Ground-state energy of a 1:1:1 mixture of point ions with Z = 2, 3 and 20 in 2 dimensions

Classical point ions of the species P, Q and R, with charges Z = 2, 3 and 20, fill a plane in the proportions 1:1:1. The pair energy is Z_i Z_j/r. A rigid background of charge density −1 neutralizes them, so a formula unit takes the area 25. Bound E₀, the infimum of the energy per formula unit PQR over all periodic arrangements, with any cell.

Bounds are rounded outwards (lower ones down, upper ones up). Gaps and other differences come from the printed bounds.

Write 1/r = ∫ exp(−τr²) dτ/√(πτ). Each Gaussian is nonnegative and so is its transform, so it contributes at least the larger of 0 and ½[25π/τ − 413], from the mean density and ΣZ² = 413, before the background removes the first term. They cross at τ = (25/413)π. Integrating gives Onsager's smearing bound, E₀ ≥ −2 × 413 × √(25/413) ≥ −203.3.

Neutral crystals can coexist as thick slabs, and their energies add. The table gives Ewald energies per particle. It has the pure crystals and the best compounds tried (overall or for this composition), whose free parameters are tuned within a range.
formula | structure type | if unmixed | change | value, at most
P | triangular | – | – | −5.54517
Q | triangular | – | – | −10.18713
R | triangular | – | – | −175.35386
PQR | three-sublattice | −63.69539 | −0.43 | −64.12159
P₂R | double rows (b/a = 2.03) | −62.14807 | −0.49 | −62.63893
P₂R | centred honeycomb | −62.14807 | −0.48 | −62.62848
Q₂R | double rows (b/a = 2.33) | −65.24271 | −0.51 | −65.74780
P₄R | squares in squares | −39.50691 | −0.46 | −39.97087
Q₄R | squares in squares | −43.22048 | −0.42 | −43.64249
P₆R | triangles in triangles | −29.80355 | −0.49 | −30.28880
Q₆R | triangles in triangles | −33.78238 | −0.38 | −34.16448
The lowest combination with the right composition is (1/2) P₂R + (1/2) Q₂R, with E ≤ −192.580. Here P₂R is c2mm with a = 4.859 and b/a = 2.033, P at (0, 0.303), R at (0, 0). Here Q₂R is c2mm with a = 4.724 and b/a = 2.33, Q at (0, 0.289), R at (0, 0).

More generally, replace each pair energy by a smooth h_ij(r) that is no larger. If the matrix of Fourier transforms ĥ_ij(k) is positive semidefinite, the sum of h over all pairs and self-pairs is a sum of squares over k, so keeping k = 0 alone gives E₀ ≥ [Σ n_i n_j ∫(h_ij − v_ij)/25 − Σ n_i h_ii(0)]/2, where n = 1, 1, 1 and v_ij is the true pair energy. A semidefinite program takes h_ij as a Gaussian-smoothed pair energy plus a polynomial in r² times a Gaussian, and interval arithmetic verifies it. Its dual is the relaxed optimum, a set of neighbour shells (uncertified, and counted only above 0.02 neighbours) that no crystal need have. The table has the nearest shell of the pairs with R. Gaps are relative to the size of the upper bound.
method | R around P | R around Q | R around R | lower bound | gap | seconds (per Gaussian width)
Gaussians | – | – | – | −203.3 | 5.6% | –
degree 3 | 4.77 at 3.40 | 12.2 at 3.93 | – | −193.240 | 0.34% | 0.7
degree 7 | 3.17 at 3.17 | 3.54 at 3.35 | 4.34 at 5.06 | −192.808 | 0.12% | 1.5
degree 15 | 3.15 at 3.16 | 3.52 at 3.35 | 2.83 at 4.86 | −192.764 | 0.096% | 2.8
degree 25 | 3.03 at 3.16 | 3.5 at 3.35 | 2.91 at 4.85 | −192.756 | 0.091% | 6.0
So −192.756 ≤ E₀ ≤ −192.580. For comparison, P₂R has 2 P around P at 2.65, 1 R around P at 2.99 and 2 R around R at 4.86; Q₂R has 2 Q around Q at 2.51, 1 R around Q at 3.18 and 2 R around R at 4.72.

Do the species mix? For one species with Z = 1 at density 1, the same method proves an energy ε of at least −1.9605158 per particle. By scaling, a fully separated state, whatever its crystals, has E ≥ Σ n Z^(3/2) ε ≥ −191.087, and the pure crystals above give E ≤ −191.086. The combination above is lower, so mixing saves between 1.493 and 1.67 per formula unit.